Raising a lower bound with dressed operators: 5 electrons in 5 orbitals of F···H···SiH₃ with H1 1.05 Å from F and 1.86 Å from Si

The reacting complex F···H···SiH₃, with H1 1.05 Å from F and 1.86 Å from Si, in a straight line. Bond lengths in Å: Si–H6 1.46. We keep 5 electrons in 5 localized ROHF/cc-pVDZ orbitals of the doublet, and freeze the other 22. Filled in the mean field: 1 = σ(H1–F), 2 = σ(Si–H6). Half filled: 3 = sp(F) − sp(Si). Empty: 4 = σ*(Si–H6), 5 = σ*(F–H1–Si).

Let a_p and b_p remove an up and a down electron from orbital p, and E_pq = a_p†a_q + b_p†b_q. Then H = Σ h_pq E_pq + ½ Σ (pq|rs) (E_pq E_rs − δ_qr E_ps) is defined by these rounded integrals, with h_pq = h_qp and (pq|rs) = (qp|rs) = (rs|pq). Any others are set to zero. That can drop small repulsion integrals, apart from their mean field, which we add to h. With that and the rounding, this H is only a model of the active space. Energies are in millihartree.
h11 = −2495, h22 = −1833, h33 = −1652, h44 = −1166, h55 = −1396, h12 = −17, h13 = −45, h14 = −11, h15 = 2, h23 = 52, h24 = 8, h25 = −24, h34 = 52, h35 = −151, h45 = −47
(11|11) = 838, (11|22) = 184, (11|33) = 373, (11|44) = 194, (11|55) = 628, (22|22) = 586, (22|33) = 295, (22|44) = 483, (22|55) = 233, (33|33) = 422, (33|44) = 304, (33|55) = 395, (44|44) = 450, (44|55) = 243, (55|55) = 577
(13|13) = 67, (15|15) = 153, (23|23) = 21, (24|24) = 107, (25|25) = 7, (34|34) = 23, (35|35) = 74, (45|45) = 8
(11|13) = 126, (11|14) = 3, (11|15) = 68, (11|23) = −27, (11|24) = 18, (11|34) = 3, (11|35) = 161, (11|45) = 7, (22|12) = −5, (22|13) = −29, (22|14) = 6, (22|15) = −14, (22|23) = 32, (22|24) = −77, (22|25) = 4, (22|34) = −42, (22|35) = −52, (22|45) = 19, (33|12) = 6, (33|13) = −27, (33|15) = −22, (33|23) = −32, (33|24) = 36, (33|25) = 14, (33|35) = −2, (33|45) = 5, (44|12) = −3, (44|13) = −30, (44|14) = 3, (44|15) = −15, (44|23) = 22, (44|24) = −61, (44|25) = 2, (44|34) = −23, (44|35) = −50, (44|45) = 9, (55|12) = 4, (55|13) = 34, (55|15) = −33, (55|23) = −29, (55|24) = 27, (55|25) = 4, (55|34) = 2, (55|35) = 103, (55|45) = 5
(12|13) = −4, (12|15) = −5, (12|23) = −3, (12|24) = 4, (13|15) = 79, (13|23) = 5, (13|24) = −6, (13|25) = −4, (13|35) = 41, (14|24) = −3, (14|34) = −4, (14|45) = 2, (15|23) = 5, (15|24) = −3, (15|35) = 17, (23|24) = −26, (23|25) = −10, (23|34) = 4, (23|35) = −3, (23|45) = −4, (24|25) = 10, (24|34) = 19, (24|35) = −8, (24|45) = −5, (25|34) = −5, (25|35) = −6, (25|45) = 4, (34|45) = −12, (35|45) = 2

E₀ is the lowest energy of this finite-basis H for 5 electrons with total spin 1/2. ⟨H⟩ is linear in the moments γ_pq = ⟨E_pq⟩ and Γ(pq|rs) = ⟨E_pq E_rs⟩ − δ_qr γ_ps, the spin-free one- and two-electron reduced density matrices (RDMs). As H is real, we can take the state to be real, with γ_pq = γ_qp and Γ(pq|rs) = Γ(rs|pq) = Γ(qp|sr). Minimizing ⟨H⟩ over all values of the moments that meet a chosen set of necessary conditions is a semidefinite program, and gives a lower bound (the variational 2-RDM method, or bootstrap).

Our operators are the excitations E_pq, the triplet excitations M_pq = √6 b_p†a_q, the singlet pairs S_pq = b_q a_p + b_p a_q, the triplet pairs T_pq = √6 a_q a_p, the hole pairs S† and T†, and c_p = √2 a_p and c†. The square roots only clear fractions. Averaging a state over all directions of its spin leaves γ and Γ unchanged, so we always do so, for trial states too. Then γ and Γ determine the averages of our operators' products. Normal ordering gives
⟨E_pq†E_rs⟩ = δ_pr γ_qs + Γ(qp|rs)
⟨M_pq†M_rs⟩ = 3δ_pr γ_qs − Γ(qp|rs) − 2Γ(qs|rp)
⟨S_pq†S_rs⟩ = Γ(pr|qs) + Γ(ps|qr)
For holes, add 2δ_pq w_rs + 2δ_rs w_pq − δ_ps w_rq − δ_rq w_ps to each Γ(pq|rs), where w = δ − γ.

The N-representability conditions that we impose are:
- Sum rules, two for the number of electrons and one for the total spin: Σ γ_pp = 5, Σ_r Γ(pq|rr) = 4γ_pq and Σ Γ(pq|qp) = −4.
- Box bounds: 0 ≤ γ_pp ≤ 2, 0 ≤ Γ(pp|qq) ≤ 4, and any other γ is within ±1 and Γ within ±2.
- ⟨A†A⟩ ≥ 0 for each single operator A above.
- The square O†O has ⟨O†O⟩ ≥ 0 for every real combination O of the operators in a chosen basis, so that their moment matrix ⟨A†B⟩ is positive semidefinite. It has a block for each type of operator, and the constant 1 counts as type E. Complete blocks give the P (S, T), Q (S†, T†) and G (E, M) conditions.

This H is small enough to diagonalize, so we do that first. To make a trial state, we take the main kets of the exact lowest state, and optimize and round their amplitudes. This trial state, which we don't normalize, gives an upper bound. In its kets, pq creates the singlet pair a_p†b_q† + a_q†b_p†, pp creates a_p†b_p†, and a lone p creates a_p†.
ψ = 200|11 22 3⟩ − 17|11 44 3⟩ − 15|22 55 3⟩ + 9|22 33 5⟩ + 8|22 35 1⟩ − 6|11 33 4⟩ + 4|11 44 2⟩ + 4|22 33 1⟩ + 3|15 22 3⟩ + 2|22 55 1⟩ − |11 23 4⟩ − |11 33 5⟩ − |11 45 2⟩ − |11 45 3⟩ + |44 55 3⟩
Its energy is U ≈ −6928.246, and its correlation energy, counted from its first ket, is 28. The orbitals hold 1.98, 1.98, 1.00, 0.02 and 0.02 electrons. By the gap we mean U minus the lower bound, and by a gain or loss a rise or fall of the lower bound. We also solve with complete blocks beforehand, and use that bound and E₀ to judge our progress and decide when to stop.

We start with these operators in the basis:
Complete blocks: S, T, T†
The bound is then −7484.

The solver's cost grows with the size of the moment matrix, so here we add dressed operators: fixed combinations of up to 6 terms, each of which takes only one row. To find candidates, we take the matrix that each block would have if it were complete, as 1 − θ times its value at the minimizer plus θ times its value in ψ. We search it for small submatrices with a negative eigenvalue, and round the lowest eigenvectors of the most promising. There are three ways to use each: imposing only its own square, adding it to the basis as one operator, so that it can mix with the others in its block, and adding each of its terms separately. Each way includes the one before. At each step we try each candidate as one operator, and keep the one that gains most. Afterwards we compare the three ways for the winner and a random sample of the others. Choices are made before rounding, and ties or very near ties are broken arbitrarily. Gains, losses and computed bounds follow from the rounded gaps, so a very small gain or loss shows as zero. Moments, matrix entries, weights and other diagnostics are each rounded from unrounded values, so they can disagree in the last digits, or show as zero when small. Numbers are computed in floating point unless they are called proved. Proved bounds are rounded outwards, and the windows between them come from the printed numbers, as do percentages. By the minimizer we mean the optimal moments, taken near their analytic centre if they aren't unique.

The dual solution is a certificate: it writes ⟨H⟩ as the bound plus nonnegative terms, such as weighted squares. A term's slack is its value in ψ, so the slacks add up to the gap and show where the bound, or ψ, falls short. In a tight certificate, an operator's square can therefore have a large weight only if the operator nearly annihilates ψ. A certificate's split into squares isn't unique, so squares that we quote in different places can come from different splits. If a square averages to −v at the minimizer, forcing it up to zero should raise the bound by about kv²/2, where k is its stiffness. A new operator often gains more than that, since it allows other squares too. One extra solve gives the stiffness of every square: 1/k = gᵀ(∇²Φ)⁻¹g, where g is the gradient of that average with respect to the independent moments, and Φ = −μ Σ log det is the interior-point solver's barrier, summed over the blocks and scalar inequalities, at the central path's point with μ = gap/200.

Step 1. The gap is 556. We try 13 candidates, and show 5.
Terms with most slack, taking at most one from each block: the square of S13 + 0.81 S15 + 0.54 S11 + 0.27 S35 + … with weight 120 has 239.
The minimizer has Γ(11|13) = −1.08 (−0.02 in ψ; coefficient 252 in ⟨H⟩, counting every term with this moment), γ11 = 1.92, γ13 = 0.03, γ33 = 1.35, Γ(11|11) = 1.85, Γ(11|33) = 2.56 and Γ(13|31) = −1.28. For O = S11† + S13†,
⟨O†O⟩ = [4 − 4γ11 + 2Γ(11|11)] + [2 − γ11 − γ33 + Γ(11|33) + Γ(13|31)] + 2[2Γ(11|13) − 2γ13] = 0.02 + 0.01 − 4.44 = −4.41, against 0.05 in ψ.
θ | O | ⟨O†O⟩ | in ψ | k | kv²/2 | gain from its square | as one operator | as separate terms
0.7 | E12 − 0.9 E21 | −2.0 | 0.03 | 6.5 | 13 | 12 | 12 | 13
0 | M11 − M13 | −6.2 | 0.06 | 13 | 250 | 166 | 166 | 166
0 | S11† − 0.8 S22† + 0.3 S13† | −5.0 | 0.06 | 3.1 | 39 | 21 | 21 | 210
0 | S11† − S22† | −5.5 | 0.06 | 1.4 | 21 | 15 | 15 | 15
0 | S11† + S13† | −4.4 | 0.05 | 68 | 658 | 197 | 197 | 197
We keep S11† + S13†. Since S13† puts an electron into the nearly full σ(H1–F), it nearly annihilates ψ, and its square averages to only 0.0086 there.

Step 2. The gap is 359. We try 10 candidates, and show 5.
Slack in each block or other part of the certificate, leaving out any that rounds to zero: single operators 6, S 255, S† 3, T 90, T† 5.
Terms with most slack: the square of S24 − 0.96 S23 − 0.47 S22 + 0.41 S25 + … with weight 56 has 98; the square of T35 − 0.44 T15 + 0.43 T34 + 0.41 T13 + … with weight 55 has 39.
The off-diagonal moments that lower the minimizer's energy most, relative to ψ, are Γ(13|51) = −0.48 (0.00 in ψ; coefficient 158 in ⟨H⟩), γ35 = 0.23 (0.01 in ψ; coefficient −302 in ⟨H⟩), Γ(22|35) = 0.54 (0.01 in ψ; coefficient −104 in ⟨H⟩) and Γ(22|23) = −0.78 (0.00 in ψ; coefficient 64 in ⟨H⟩).
The minimizer has Γ(12|12) = 1.38 (0.00 in ψ; coefficient 0 in ⟨H⟩) and Γ(12|13) = −0.83 (0.00 in ψ; coefficient −8 in ⟨H⟩). For A = E12, B = E21, C = E13 and D = E31,
⟨A†A⟩ = γ22 + Γ(12|21) = 0.06
⟨A†B⟩ = Γ(12|12) = 1.38, ⟨B†B⟩ = γ11 + Γ(12|21) = 0.11
⟨A†C⟩ = γ23 + Γ(12|31) = 0.63, ⟨B†C⟩ = Γ(12|13) = −0.83, ⟨C†C⟩ = γ33 + Γ(13|31) = 0.10
⟨A†D⟩ = Γ(12|13) = −0.83, ⟨B†D⟩ = Γ(12|31) = 0.59, ⟨C†D⟩ = Γ(13|13) = −0.56, ⟨D†D⟩ = γ11 + Γ(13|31) = 0.99
So O = A − B − 0.6C + 0.4D has ⟨O†O⟩ = −5.0, against 0.20 in ψ.
θ | O | ⟨O†O⟩ | in ψ | k | kv²/2 | gain from its square | as one operator | as separate terms
0 | E12 − E21 − 0.6 E13 + 0.4 E31 | −5.0 | 0.20 | 1.9 | 24 | 10 | 10 | 26
0 | E12 − E21 | −2.6 | 0.04 | 3.6 | 12 | 6 | 6 | 6
0 | M12 + M21 + 0.5 M22 − 0.4 M11 | −12 | 0.1 | 0.36 | 26 | 11 | 11 | 13
0 | S11† − S22† + 0.5 S12† | −7.1 | 0.06 | 1.0 | 25 | 9 | 10 | 39
0 | S13† + 0.9 S15† | −0.88 | 0.003 | 170 | 66 | 59 | 102 | 112
We keep S13† + 0.9 S15†. Since S15† puts an electron into the nearly full σ(H1–F), it nearly annihilates ψ, and its square averages to only 0.0025 there.

Step 3. The gap is 256.9. We try 10 candidates, and show 5.
Terms with most slack: the square of S24 − 0.74 S23 − 0.5 S22 − 0.44 S44 + … with weight 63 has 91; the square of T34 + 0.55 T35 − 0.33 T24 − 0.3 T23 + … with weight 51 has 20.
Off the diagonal, the energy is lowered most by Γ(11|13) = −0.26 (−0.02 in ψ; coefficient 252 in ⟨H⟩), Γ(22|23) = −0.92 (0.00 in ψ; coefficient 64 in ⟨H⟩) and Γ(15|15) = −0.45 (−0.15 in ψ; coefficient 153 in ⟨H⟩).
The minimizer has Γ(22|23) = −0.92 (0.00 in ψ; coefficient 64 in ⟨H⟩) and Γ(11|23) = 0.65 (0.00 in ψ; coefficient −54 in ⟨H⟩). For A = E23, B = E11 and C = E22,
⟨A†A⟩ = γ33 + Γ(23|32) = 0.07
⟨A†B⟩ = Γ(11|23) = 0.65, ⟨B†B⟩ = γ11 + Γ(11|11) = 3.52
⟨A†C⟩ = γ23 + Γ(22|23) = −0.94, ⟨B†C⟩ = Γ(11|22) = 3.61, ⟨C†C⟩ = γ22 + Γ(22|22) = 3.72
So O = A − 0.7B + 0.7C has ⟨O†O⟩ = −2.1, against 0.04 in ψ.
θ | O | ⟨O†O⟩ | in ψ | k | kv²/2 | gain from its square | as one operator | as separate terms
0 | E12 − E21 − 0.6 E13 + 0.4 E31 | −4.9 | 0.20 | 1.3 | 16 | 4.1 | 4.1 | 31.5
0 | E12 − E21 | −2.4 | 0.04 | 2.6 | 7.5 | 2.5 | 2.5 | 2.6
0 | E23 − 0.7 E11 + 0.7 E22 | −2.1 | 0.04 | 86 | 190 | 61.9 | 61.9 | 66.1
0 | M12 + M21 + 0.6 M22 − 0.4 M11 | −13 | 0.1 | 0.25 | 21 | 4.5 | 4.5 | 7.8
0 | S22† + S23† | −3.6 | 0.05 | 32 | 207 | 70.9 | 76.3 | 89.5
We keep S22† + S23†.

Step 4. The gap is 180.6. We try 11 candidates, and show 6.
Terms with most slack: the square of S55 + 0.94 S35 + 0.61 S33 − 0.52 S24 + … with weight 60 has 45; the square of T34 + 0.7 T35 − 0.35 T23 + 0.19 T13 + … with weight 42 has 23.
Off the diagonal, the energy is lowered most by Γ(11|13) = −0.19 (−0.02 in ψ; coefficient 252 in ⟨H⟩), Γ(15|15) = −0.40 (−0.15 in ψ; coefficient 153 in ⟨H⟩), Γ(24|33) = −0.52 (0.00 in ψ; coefficient 72 in ⟨H⟩) and Γ(22|24) = 0.22 (0.00 in ψ; coefficient −154 in ⟨H⟩).
The minimizer has Γ(12|32) = 0.43 (0.00 in ψ; coefficient −6 in ⟨H⟩) and γ24 = −0.29 (0.00 in ψ; coefficient 16 in ⟨H⟩). For A = S22†, B = S24† and C = S13†,
⟨A†A⟩ = 4 − 4γ22 + 2Γ(22|22) = 0
⟨A†B⟩ = −2γ24 + 2Γ(22|24) = 1.01, ⟨B†B⟩ = 2 − γ22 − γ44 + Γ(22|44) + Γ(24|42) = 0.07
⟨A†C⟩ = 2Γ(12|32) = 0.86, ⟨B†C⟩ = Γ(12|34) + Γ(14|32) = −0.03, ⟨C†C⟩ = 2 − γ11 − γ33 + Γ(11|33) + Γ(13|31) = 0.27
So O = A − 0.8B − 0.6C has ⟨O†O⟩ = −2.5, against 0.04 in ψ.
θ | O | ⟨O†O⟩ | in ψ | k | kv²/2 | gain from its square | as one operator | as separate terms
0 | E12 + E21 + 0.9 E33 − 0.6 E22 − 0.5 E13 | −3.7 | 0.13 | 1.5 | 10 | 7.0 | 7.0 | 13.2
0 | E23 − 0.9 E12 + 0.8 E13 | −1.6 | 0.03 | 22 | 28 | 12.1 | 12.1 | 12.7
0.7 | M22 + 0.6 M21 + 0.6 M24 + 0.4 M12 + 0.4 M13 | −4.4 | 0.05 | 0.49 | 4.7 | 2.6 | 2.6 | 40.4
0 | S22† − S24† | −2.0 | 0.03 | 30 | 60 | 42.7 | 66.7 | 74.4
0.7 | S22† − 0.7 S24† − 0.6 S12† + 0.1 S44† | −2.7 | 0.01 | 4.2 | 15 | 8.6 | 23.4 | 93.7
0 | S22† − 0.8 S24† − 0.6 S13† | −2.5 | 0.04 | 27 | 84 | 26.7 | 50.4 | 85.5
We keep S22† − S24†.

Step 5. The gap is 113.9. We try 8 candidates, and show 5.
Slack by part: single operators 7, S 76, S† 5, T 21, T† 5.
Terms with most slack: the square of S35 + 0.94 S55 + 0.52 S33 + 0.44 S11 + … with weight 85 has 41; the square of T35 + 0.3 T34 + 0.26 T13 − 0.12 T23 + … with weight 59 has 16.
Off the diagonal, the energy is lowered most by Γ(15|15) = −0.41 (−0.15 in ψ; coefficient 153 in ⟨H⟩), Γ(13|35) = −0.37 (−0.06 in ψ; coefficient 82 in ⟨H⟩) and Γ(24|24) = −0.40 (−0.17 in ψ; coefficient 107 in ⟨H⟩).
The minimizer has Γ(12|22) = 0.97 (0.00 in ψ; coefficient −10 in ⟨H⟩) and Γ(11|12) = −0.82 (0.00 in ψ; coefficient 0 in ⟨H⟩). For A = M22, B = M11, C = M12 and D = M21,
⟨A†A⟩ = 3γ22 − 3Γ(22|22) = 0.32
⟨A†B⟩ = −Γ(11|22) − 2Γ(12|21) = 0.05, ⟨B†B⟩ = 3γ11 − 3Γ(11|11) = 0.37
⟨A†C⟩ = −3Γ(12|22) = −2.90, ⟨B†C⟩ = 3γ12 − 3Γ(11|12) = 2.52, ⟨C†C⟩ = 3γ22 − 2Γ(11|22) − Γ(12|21) = 0.14
⟨A†D⟩ = 3γ12 − 3Γ(12|22) = −2.84, ⟨B†D⟩ = −3Γ(11|12) = 2.46, ⟨C†D⟩ = −3Γ(12|12) = 0.21, ⟨D†D⟩ = 3γ11 − 2Γ(11|22) − Γ(12|21) = 0.09
So O = A − 0.9B + 0.9C + 0.9D has ⟨O†O⟩ = −17, against 0.1 in ψ.
θ | O | ⟨O†O⟩ | in ψ | k | kv²/2 | gain from its square | as one operator | as separate terms
0 | E21 + 0.7 E11 − 0.7 E22 | −2.6 | 0.05 | 6.8 | 23 | 6.9 | 6.9 | 7.6
0 | M12 + M22 | −5.3 | 0.06 | 1.4 | 20 | 6.5 | 6.5 | 6.6
0 | M22 − 0.9 M11 + 0.9 M12 + 0.9 M21 | −17 | 0.1 | 0.12 | 17 | 6.3 | 6.3 | 6.9
0 | S12† − S22† | −3.7 | 0.03 | 3.3 | 23 | 7.0 | 8.7 | 15.0
0 | S11† + S12† | −3.3 | 0.03 | 3.1 | 17 | 6.1 | 7.9 | 21.3
We keep S12† − S22†.

Step 6. The gap is 105.2. We try 14 candidates, and show 5.
The minimizer has Γ(23|42) = 0.19 (0.00 in ψ; coefficient −52 in ⟨H⟩) and γ34 = −0.11 (0.00 in ψ; coefficient 104 in ⟨H⟩). For A = S23† and B = S24†,
⟨A†A⟩ = 2 − γ22 − γ33 + Γ(22|33) + Γ(23|32) = 0
⟨A†B⟩ = −γ34 + Γ(22|34) + Γ(23|42) = 0.20, ⟨B†B⟩ = 2 − γ22 − γ44 + Γ(22|44) + Γ(24|42) = 0.04
So O = A − 0.9B has ⟨O†O⟩ = −0.33, against 0.004 in ψ.
θ | O | ⟨O†O⟩ | in ψ | k | kv²/2 | gain from its square | as one operator | as separate terms
0 | E24 + E33 − 0.8 E23 − 0.5 E11 + 0.4 E42 − 0.3 E51 | −1.5 | 0.38 | 8.4 | 9.5 | 7.3 | 7.3 | 9.8
0 | M13 + M21 − 0.5 M12 − 0.5 M31 + 0.4 M15 | −2.6 | 0.80 | 1.0 | 3.4 | 2.9 | 2.9 | 7.2
0.7 | S33† + 0.9 S11† | −1.0 | 0.03 | 13 | 6.5 | 5.3 | 10.0 | 21.2
0 | S11† + 0.2 S55† | −0.17 | 0.070 | 370 | 5.3 | 4.6 | 19.2 | 24.2
0 | S23† − 0.9 S24† | −0.33 | 0.004 | 88 | 4.8 | 4.6 | 6.3 | 6.3
We keep S11† + 0.2 S55†.

Step 7. The gap is 86.0. We try 15 candidates, and show 6.
The minimizer has Γ(23|42) = 0.17 (0.00 in ψ; coefficient −52 in ⟨H⟩) and γ34 = −0.10 (0.00 in ψ; coefficient 104 in ⟨H⟩). For A = S23† and B = S24†,
⟨A†A⟩ = 2 − γ22 − γ33 + Γ(22|33) + Γ(23|32) = 0
⟨A†B⟩ = −γ34 + Γ(22|34) + Γ(23|42) = 0.18, ⟨B†B⟩ = 2 − γ22 − γ44 + Γ(22|44) + Γ(24|42) = 0.03
So O = A − 0.9B has ⟨O†O⟩ = −0.30, against 0.004 in ψ.
θ | O | ⟨O†O⟩ | in ψ | k | kv²/2 | gain from its square | as one operator | as separate terms
0 | E24 + 0.8 E33 − 0.6 E23 − 0.4 E11 + 0.4 E42 − 0.3 E32 | −1.0 | 0.27 | 14 | 7.0 | 6.4 | 6.4 | 11.7
0.7 | E24 + 0.8 E33 − 0.6 E23 − 0.4 E11 − 0.4 E13 + 0.2 E42 | −0.84 | 0.039 | 22 | 7.8 | 6.9 | 6.9 | 10.1
0.7 | M21 − 0.9 M25 + 0.8 M15 − 0.5 M22 − 0.1 M31 | −1.4 | 0.09 | 2.0 | 2.0 | 1.7 | 1.7 | 2.9
0 | S11† + S33† | −1.2 | 0.03 | 12 | 8.6 | 6.7 | 9.4 | 14.9
0 | S23† − 0.9 S24† | −0.30 | 0.004 | 92 | 4.1 | 4.1 | 5.0 | 5.0
0 | S11† + 0.4 S35† | −0.26 | 0.12 | 210 | 7.1 | 7.0 | 19.8 | 20.3
We keep S11† + 0.4 S35†.

Step 8. The gap is 66.2. We try 13 candidates, and show 6.
Off the diagonal, the energy is lowered most by Γ(24|24) = −0.40 (−0.17 in ψ; coefficient 107 in ⟨H⟩), Γ(24|33) = −0.33 (0.00 in ψ; coefficient 72 in ⟨H⟩) and Γ(13|13) = −0.35 (0.00 in ψ; coefficient 67 in ⟨H⟩).
The minimizer has Γ(13|13) = −0.35 (0.00 in ψ; coefficient 67 in ⟨H⟩), γ11 = 1.93, γ33 = 1.02, Γ(11|11) = 1.89 and Γ(33|33) = 0.08. For O = S11† + S33†,
⟨O†O⟩ = [4 − 4γ11 + 2Γ(11|11)] + [4 − 4γ33 + 2Γ(33|33)] + 4Γ(13|13) = 0.06 + 0.08 − 1.40 = −1.26, against 0.03 in ψ.
θ | O | ⟨O†O⟩ | in ψ | k | kv²/2 | gain from its square | as one operator | as separate terms
0 | E24 − 0.8 E13 − 0.6 E23 − 0.4 E31 − 0.4 E32 + 0.4 E42 | −0.88 | 0.49 | 16 | 6.2 | 5.9 | 5.9 | 12.2
0.7 | E24 + E33 − 0.9 E15 − 0.7 E23 − 0.5 E22 + 0.2 E42 | −1.1 | 0.05 | 20 | 12 | 9.2 | 9.2 | 13.8
0 | E15 − 0.7 E33 + 0.4 E22 | −0.27 | 0.027 | 110 | 4.0 | 3.9 | 3.9 | 4.4
0 | M25 − 0.9 M21 | −0.72 | 0.041 | 13 | 3.4 | 3.6 | 3.6 | 3.8
0 | S11† + S33† | −1.3 | 0.03 | 12 | 10 | 8.7 | 12.7 | 13.4
0 | S33† + 0.9 S11† + 0.5 S22† − 0.3 S34† | −1.5 | 0.11 | 12 | 14 | 12.3 | 15.6 | 27.4
We keep S33† + 0.9 S11† + 0.5 S22† − 0.3 S34†.

Step 9. The gap is 50.6. We try 14 candidates, and show 4.
Terms with most slack: the square of S44 − 0.83 S34 + 0.35 S45 + 0.35 S22 + … with weight 46 has 14; the square of T35 + 0.43 T34 + 0.29 T15 + 0.16 T24 + … with weight 49 has 8.
The minimizer has Γ(15|22) = −0.19 (−0.02 in ψ; coefficient −28 in ⟨H⟩). For A = M25 and B = M21,
⟨A†A⟩ = 3γ55 − 2Γ(22|55) − Γ(25|52) = 0
⟨A†B⟩ = 3γ15 − Γ(12|25) − 2Γ(15|22) = 0.44, ⟨B†B⟩ = 3γ11 − 2Γ(11|22) − Γ(12|21) = 0.06
So O = A − 0.9B has ⟨O†O⟩ = −0.74, against 0.041 in ψ.
θ | O | ⟨O†O⟩ | in ψ | k | kv²/2 | gain from its square | as one operator | as separate terms
0 | E15 − 0.9 E33 + 0.5 E22 + 0.2 E51 | −0.51 | 0.050 | 59 | 7.7 | 6.7 | 6.7 | 7.4
0 | M25 − 0.9 M21 | −0.74 | 0.041 | 17 | 4.7 | 4.5 | 4.5 | 4.8
0.7 | S22† − 0.7 S12† − 0.7 S25† + 0.6 S14† − 0.2 S34† + 0.1 S44† | −1.0 | 0.03 | 9.3 | 4.7 | 4.9 | 6.3 | 32.2
0 | S22† − 0.4 S34† + 0.2 S44† | −0.41 | 0.17 | 63 | 5.3 | 3.7 | 10.3 | 20.9
We keep S22† − 0.4 S34† + 0.2 S44†. To see why S22† and S44† go together, note that S22†|11 44 3⟩ = S44†|11 22 3⟩. These kets have amplitudes −17 and 200 in ψ, so they cancel in S22† + 0.085 S44†. Its square averages to 0.0040 in ψ, against 0.032 for S22† alone.

Step 10. The gap is 40.3. We try 12 candidates, and show 5.
The minimizer has Γ(15|22) = −0.19 (−0.02 in ψ; coefficient −28 in ⟨H⟩) and Γ(12|41) = 0.16 (0.00 in ψ; coefficient 0 in ⟨H⟩). For A = S12†, B = S25†, C = S14† and D = S22†,
⟨A†A⟩ = 2 − γ11 − γ22 + Γ(11|22) + Γ(12|21) = 0
⟨A†B⟩ = −γ15 + Γ(12|25) + Γ(15|22) = −0.32, ⟨B†B⟩ = 2 − γ22 − γ55 + Γ(22|55) + Γ(25|52) = 0.09
⟨A†C⟩ = −γ24 + Γ(11|24) + Γ(12|41) = 0.25, ⟨B†C⟩ = Γ(12|45) + Γ(15|42) = −0.02, ⟨C†C⟩ = 2 − γ11 − γ44 + Γ(11|44) + Γ(14|41) = 0.04
⟨A†D⟩ = −2γ12 + 2Γ(12|22) = 0.04, ⟨B†D⟩ = −2γ25 + 2Γ(22|25) = 0.12, ⟨C†D⟩ = 2Γ(12|42) = −0.11, ⟨D†D⟩ = 4 − 4γ22 + 2Γ(22|22) = 0.11
So O = A + 0.7B − 0.6C − 0.4D has ⟨O†O⟩ = −0.81, against 0.020 in ψ.
θ | O | ⟨O†O⟩ | in ψ | k | kv²/2 | gain from its square | as one operator | as separate terms
0.7 | E15 − E33 − 0.7 E24 + 0.5 E22 − 0.1 E42 + 0.1 E51 | −0.86 | 0.019 | 40 | 15 | 11.0 | 11.0 | 12.2
0 | E33 − 0.9 E15 + 0.7 E24 − 0.5 E22 + 0.2 E42 − 0.2 E51 | −0.91 | 0.089 | 30 | 12 | 9.9 | 9.9 | 12.2
0 | S12† + 0.7 S25† − 0.6 S14† − 0.4 S22† | −0.81 | 0.020 | 26 | 8.5 | 7.1 | 9.5 | 18.7
0.7 | S12† + 0.7 S25† − 0.6 S14† − 0.3 S22† | −0.78 | 0.018 | 31 | 9.4 | 7.5 | 9.7 | 18.7
0.7 | S12† + 0.8 S25† | −0.46 | 0.011 | 57 | 6.0 | 4.9 | 10.6 | 15.6
We keep E15 − E33 − 0.7 E24 + 0.5 E22 − 0.1 E42 + 0.1 E51. Note that E15|22 55 3⟩ = E51|11 22 3⟩. These kets have amplitudes −15 and 200 in ψ, so they cancel in E15 + 0.075 E51. Its square averages to 0.0022 in ψ, against 0.013 for E15 alone.

Step 11. The gap is 29.31. We try 13 candidates, and show 4.
Slack by part: single operators 1.3, E 0.4, S 16.6, S† 3.4, T 3.8, T† 3.8.
Terms with most slack: the square of S44 − 0.74 S25 − 0.69 S24 + 0.48 S34 + … with weight 45 has 5; the square of T35 + 0.4 T15 + 0.23 T45 + 0.11 T34 + … with weight 42 has 2.7.
The minimizer has Γ(23|42) = 0.07 (0.00 in ψ; coefficient −52 in ⟨H⟩) and Γ(22|33) = 1.93 (1.99 in ψ). For A = S23† and B = S24†,
⟨A†A⟩ = 2 − γ22 − γ33 + Γ(22|33) + Γ(23|32) = 0
⟨A†B⟩ = −γ34 + Γ(22|34) + Γ(23|42) = 0.11, ⟨B†B⟩ = 2 − γ22 − γ44 + Γ(22|44) + Γ(24|42) = 0.00
So O = A − B has ⟨O†O⟩ = −0.22, against 0.003 in ψ.
θ | O | ⟨O†O⟩ | in ψ | k | kv²/2 | gain from its square | as one operator | as separate terms
0 | E25 + 0.9 E33 − 0.5 E23 − 0.4 E22 − 0.3 E14 | −0.36 | 0.023 | 31 | 2.0 | 1.90 | 2.56 | 4.85
0 | M22 + 0.8 M25 + 0.4 M13 − 0.4 M14 + 0.4 M34 | −0.76 | 0.010 | 5.9 | 1.7 | 2.02 | 2.02 | 3.55
0.7 | S22† − 0.8 S25† + 0.6 S14† + 0.5 S11† + 0.1 S44† | −0.61 | 0.030 | 6.6 | 1.2 | 1.31 | 2.17 | 13.25
0 | S23† − S24† | −0.22 | 0.003 | 120 | 2.9 | 3.79 | 5.63 | 5.63
We keep S23† − S24†.

Step 12. The gap is 23.68. We try 13 candidates, and show 5.
The minimizer has Γ(22|25) = 0.12 (0.00 in ψ; coefficient 8 in ⟨H⟩) and Γ(12|15) = 0.08 (0.00 in ψ; coefficient −10 in ⟨H⟩). For A = S25†, B = S22† and C = S11†,
⟨A†A⟩ = 2 − γ22 − γ55 + Γ(22|55) + Γ(25|52) = 0.05
⟨A†B⟩ = −2γ25 + 2Γ(22|25) = 0.25, ⟨B†B⟩ = 4 − 4γ22 + 2Γ(22|22) = 0.03
⟨A†C⟩ = 2Γ(12|15) = 0.16, ⟨B†C⟩ = 2Γ(12|12) = −0.01, ⟨C†C⟩ = 4 − 4γ11 + 2Γ(11|11) = 0.07
So O = A − 0.9B − 0.5C has ⟨O†O⟩ = −0.53, against 0.049 in ψ.
θ | O | ⟨O†O⟩ | in ψ | k | kv²/2 | gain from its square | as one operator | as separate terms
0.7 | E25 + 0.8 E33 − 0.5 E23 − 0.4 E22 − 0.3 E44 | −0.33 | 0.005 | 45 | 2.5 | 2.36 | 2.72 | 4.56
0 | E25 + 0.9 E33 − 0.6 E23 − 0.5 E22 − 0.4 E15 | −0.42 | 0.024 | 33 | 2.9 | 2.66 | 2.75 | 3.87
0 | E25 + 0.9 E33 − 0.5 E22 | −0.27 | 0.020 | 31 | 1.1 | 1.16 | 1.80 | 1.80
0.7 | S22† − 0.8 S25† + 0.1 S44† | −0.39 | 0.015 | 23 | 1.7 | 1.78 | 4.87 | 6.88
0 | S25† − 0.9 S22† − 0.5 S11† | −0.53 | 0.049 | 11 | 1.5 | 1.27 | 4.34 | 4.50
We keep S22† − 0.8 S25† + 0.1 S44†.

Step 13. The gap is 18.81. We try 15 candidates, and show 5.
Slack by part: single operators 0.9, E 0.4, S 8.2, S† 2.9, T 3.2, T† 3.2.
Terms with most slack: the square of S44 + 0.75 S45 + 0.46 S14 + 0.33 S55 + … with weight 49 has 3.1; the square of T12† + 0.88 T15† + 0.7 T24† − 0.5 T13† + … with weight 13 has 2.0; the square of T35 + 0.23 T24 + 0.19 T34 − 0.16 T25 + … with weight 45 has 1.9.
Off the diagonal, the energy is lowered most by Γ(15|15) = −0.22 (−0.15 in ψ; coefficient 153 in ⟨H⟩), Γ(11|13) = −0.054 (−0.020 in ψ; coefficient 252 in ⟨H⟩) and Γ(24|24) = −0.25 (−0.17 in ψ; coefficient 107 in ⟨H⟩).
The minimizer has Γ(13|24) = 0.22 (0.00 in ψ; coefficient −12 in ⟨H⟩) and Γ(24|35) = 0.17 (0.00 in ψ; coefficient −16 in ⟨H⟩). For A = E24, B = E35, C = E31 and D = E42,
⟨A†A⟩ = γ44 + Γ(24|42) = 0.03
⟨A†B⟩ = Γ(24|53) = 0.017, ⟨B†B⟩ = γ55 + Γ(35|53) = 0.03
⟨A†C⟩ = Γ(13|24) = 0.22, ⟨B†C⟩ = γ15 + Γ(13|35) = −0.16, ⟨C†C⟩ = γ11 + Γ(13|31) = 1.01
⟨A†D⟩ = Γ(24|24) = −0.25, ⟨B†D⟩ = Γ(24|35) = 0.17, ⟨C†D⟩ = Γ(13|42) = 0.03, ⟨D†D⟩ = γ22 + Γ(24|42) = 1.97
So O = A − 0.8B − 0.3C + 0.2D has ⟨O†O⟩ = −0.18, against 0.090 in ψ.
θ | O | ⟨O†O⟩ | in ψ | k | kv²/2 | gain from its square | as one operator | as separate terms
0 | E24 − 0.8 E35 − 0.3 E31 + 0.2 E42 | −0.18 | 0.090 | 100 | 1.6 | 1.29 | 1.40 | 2.12
0 | E24 − 0.7 E35 − 0.5 E13 − 0.3 E31 + 0.2 E42 | −0.22 | 0.10 | 60 | 1.5 | 1.34 | 1.41 | 2.40
0.7 | M24 − 0.7 M12 − 0.1 M42 | −0.24 | 0.034 | 3.9 | 0.11 | 0.12 | 0.12 | 0.13
0 | S22† + 0.1 S44† | −0.023 | 0.0049 | 1200 | 0.32 | 0.34 | 2.01 | 2.01
0.7 | S22† + 0.8 S14† + 0.1 S44† | −0.22 | 0.018 | 7.0 | 0.17 | 0.17 | 0.64 | 2.51
We keep S22† + 0.1 S44†.

Step 14. The gap is 16.80. We try 14 candidates, and show 6.
θ | O | ⟨O†O⟩ | in ψ | k | kv²/2 | gain from its square | as one operator | as separate terms
0.7 | E24 − 0.9 E35 − 0.1 E31 + 0.1 E42 | −0.089 | 0.0076 | 210 | 0.83 | 0.77 | 0.90 | 1.79
0 | E24 − 0.8 E35 + 0.6 E25 − 0.4 E31 + 0.2 E42 | −0.21 | 0.15 | 87 | 1.9 | 1.68 | 1.85 | 3.90
0 | M24 − 0.9 M12 − 0.6 M11 + 0.5 M14 + 0.1 M32 − 0.1 M42 | −0.43 | 0.055 | 2.2 | 0.20 | 0.23 | 0.23 | 0.30
0.7 | M24 − 0.7 M11 − 0.6 M12 + 0.5 M14 + 0.1 M32 − 0.1 M42 | −0.36 | 0.035 | 3.8 | 0.25 | 0.27 | 0.27 | 0.30
0.7 | M24 − 0.6 M11 − 0.6 M12 − 0.1 M42 | −0.24 | 0.030 | 5.6 | 0.16 | 0.18 | 0.18 | 0.24
0 | S14† + 0.9 S22† + 0.4 S12† − 0.1 S34† + 0.1 S44† | −0.22 | 0.020 | 6.5 | 0.16 | 0.17 | 0.50 | 0.50
We keep E24 − 0.8 E35 + 0.6 E25 − 0.4 E31 + 0.2 E42. Note that E24|11 44 3⟩ = E42|11 22 3⟩. These kets have amplitudes −17 and 200 in ψ, so they cancel in E24 + 0.085 E42. Its square averages to 0.0014 in ψ, against 0.016 for E24 alone.

Step 15. The gap is 14.95. We try 15 candidates, and show 5.
θ | O | ⟨O†O⟩ | in ψ | k | kv²/2 | gain from its square | as one operator | as separate terms
0.7 | E24 + 0.7 E12 − 0.4 E13 + 0.1 E42 − 0.1 E53 | −0.14 | 0.018 | 46 | 0.45 | 0.35 | 0.57 | 0.96
0 | E15 + 0.6 E23 + 0.2 E32 + 0.2 E51 | −0.060 | 0.076 | 260 | 0.47 | 0.28 | 0.87 | 1.41
0 | E23 + 0.8 E15 + 0.2 E51 | −0.043 | 0.049 | 440 | 0.41 | 0.28 | 0.70 | 0.97
0 | E15 + 0.2 E32 + 0.1 E51 | −0.033 | 0.043 | 720 | 0.39 | 0.24 | 0.81 | 1.26
0 | S14† + 0.9 S22† | −0.20 | 0.046 | 7.9 | 0.16 | 0.14 | 0.43 | 0.43
We keep E15 + 0.6 E23 + 0.2 E32 + 0.2 E51.

Step 16. The gap is 14.08. We try 15 candidates, and show 6.
Slack by part: single operators 0.6, E 3.0, S 5.4, S† 1.9, T 1.4, T† 1.8.
θ | O | ⟨O†O⟩ | in ψ | k | kv²/2 | gain from its square | as one operator | as separate terms
0.7 | E24 + 0.7 E12 − 0.4 E13 − 0.1 E32 + 0.1 E42 − 0.1 E53 | −0.13 | 0.019 | 49 | 0.41 | 0.36 | 0.73 | 1.59
0.7 | E24 + 0.7 E12 + 0.1 E42 | −0.084 | 0.011 | 52 | 0.18 | 0.19 | 0.45 | 0.73
0 | M12 − 0.9 M24 | −0.23 | 0.095 | 3.5 | 0.09 | 0.10 | 0.10 | 0.10
0 | M24 − 0.9 M12 + 0.1 M32 − 0.1 M42 | −0.31 | 0.052 | 3.5 | 0.17 | 0.18 | 0.18 | 0.19
0 | M11 − M22 | −0.037 | 0.010 | 280 | 0.19 | 0.28 | 0.28 | 0.28
0.7 | S22† + 0.9 S14† + 0.3 S11† − 0.1 S34† + 0.1 S44† | −0.26 | 0.018 | 7.8 | 0.26 | 0.26 | 0.57 | 0.85
We keep E24 + 0.7 E12 − 0.4 E13 − 0.1 E32 + 0.1 E42 − 0.1 E53.

With 16 dressed operators, the bound is −6941.60 and the gap is 13.35. We stop here to keep the program small. The operators' squares alone would leave a gap of 157.5, and their separate terms (27 operators) would leave 9.75.
For comparison, a greedy search with up to 16 plain operators picks these, with the gap after each: S11† and S13† → 359; S15† → 246.6; S12† → 199.1; S23† → 183.8; S33† → 148.0; M22 and M24 → 111.6; M42 → 97.9; S35† → 85.5; S55† → 64.2; S22† → 55.3; S24† → 45.1; S44† → 35.2; S25† → 25.80; S34† → 20.11.

Completing every block, which gives all of P, Q and G, would leave a gap of 3.41. Adding the T1 and T2 conditions as well, ⟨O†O + OO†⟩ ≥ 0 for every cubic O, would leave 0.563.

The sum-of-squares certificate for the conditions that we chose, rounded to rational numbers and verified in exact arithmetic, proves E₀ ≥ −6941.60. These are some of its main squares:
weight | operator | slack
189 | S11† − 0.14 S22† + 0.14 S13† + 0.12 S35† + … | 0.5
147 | T15† + 0.39 T13† + 0.06 T14† + 0.03 T25† + … | 0.8
139 | S35 + 0.49 S55 + 0.12 S13 + 0.11 S33 + … | 1.2
104 | S55 + 0.1 S33 + 0.1 S11 + 0.06 S44 + … | 0.7
86 | S44 + 0.11 S22 − 0.08 S34 + 0.07 S23 + … | 0.3
31 | S12† + 0.65 S23† − 0.36 S24† + 0.23 S22† + … | 0.1
Note that S35|22 35 1⟩ = −2 S13|11 22 3⟩ and S35|15 22 3⟩ = S13|11 22 3⟩. In ψ, |22 35 1⟩, |15 22 3⟩ and |11 22 3⟩ have amplitudes 8, 3 and 200, so they cancel in S35 + 0.065 S13. Its square averages to 0.0072 in ψ, against 0.012 for S35 alone.

With the trial state, we have proved −6941.60 ≤ E₀ ≤ −6928.24, a window of 13.36, or 48% of ψ's correlation energy. Our earlier diagonalization gave E₀ ≈ −6928.71, so the lower bound is off by 12.89 and the upper by 0.47.